Gap of a frustration-free condensate with 4 modes

N bosons with annihilators a, b, c, d have the Hamiltonian H/N, where H = 3B₁†B₁ + 3B₂†B₂ + 2B₃†B₃ + 3B₄†B₄ + B₅†B₅ + 2B₆†B₆ and
B₁ = 2a² − cd
B₂ = ab − ac
B₃ = 2ab − cd
B₄ = ac − bc
B₅ = 4bc − d²
B₆ = bd − 2c²
Bound the least nonzero level Δ as N → ∞.

All bounds are rounded outwards (lower ones down, upper ones up). The percentage width comes from the printed bounds.

H is a sum of positive terms hᵢⱼ, one for each pair of particles. On monomials in the creation operators it acts by differentiation, and is an integer matrix. Two particles: H = [[24,0,0,0,−6,0], [0,11,−3,0,−4,0], [0,−3,6,−3,0,0], [0,0,−3,19,0,−8], [−12,−4,0,0,5,0], [0,0,0,−4,0,2]] on a²,ab,ac,bc,cd,d²; H = [[2,−8], [−4,16]] on bd,c²; and H = 0 on any other pair. So a pair term has norm at most 27.37.

Upper bounds. A condensate φ on which every B vanishes has zero energy. Move one boson to an eigenvector of the weighted sum of ∇B∇Bᵀ/|φ|². That state is an eigenstate of H/N up to an error of order 1/√N, so each nonzero eigenvalue x is at least Δ. For example, by amplitudes a:b:c:d,
0:1:0:0 has [[11,0,0,0], [0,0,0,0], [0,0,19,0], [0,0,0,2]], x(x − 2)(x − 11)(x − 19) = 0, so Δ ≤ 2.
1:1:1:2 has [[59,5,−32,−16], [5,38,−11,−16], [−32,−11,71,−14], [−16,−16,−14,23]]/7, x(49x³ − 1337x² + 11115x − 28719) = 0, so Δ ≤ 5.369.

Lower bounds. H² sums products of pair terms that coincide (≥ 0), share one particle (T) or are disjoint (R ≥ 0). If T + tR ≥ κH for n particles and some fixed t, averaging over the n-subsets of N particles gives T + tR(n − 3)/(N − 3) ≥ κH(N − 2)/(n − 2). For large N the left side is at most H², so Δ ≥ κ/(n − 2).

Lower bounds on Δ as n grows. Knabe's version uses only the n-particle gap ε and the pair term's norm, and the other columns are κ/(n − 2):
n | largest matrix | gap ε of H ≥ | Knabe (ε − 27.37)/(n − 2) | t = 0 | t = 1 | t = 100 | seconds
3 | 19 | 0.445 | none | fails (≈ −16) | fails (≈ −16) | fails (≈ −16) | 0.01
4 | 34 | 1.264 | none | fails (≈ −9.0) | fails (≈ −6.8) | fails (≈ −2.6) | 0.02
5 | 55 | 2.436 | none | fails (≈ −6.1) | fails (≈ −3.8) | 1.45 | 0.03
7 | 119 | 5.792 | none | fails (≈ −3.4) | fails (≈ −1.5) | 1.907 | 0.06
10 | 285 | 13.11 | none | fails (≈ −1.7) | fails (≈ −0.14) | 1.952 | 0.3

So 1.952 ≤ Δ ≤ 2, a width of 2.4% of the upper bound. A worst state (uncertified) at n = 10, t = 100 has mean composition ≈0:90:≈0:10%, against 0:100:0:0% for the best condensate above.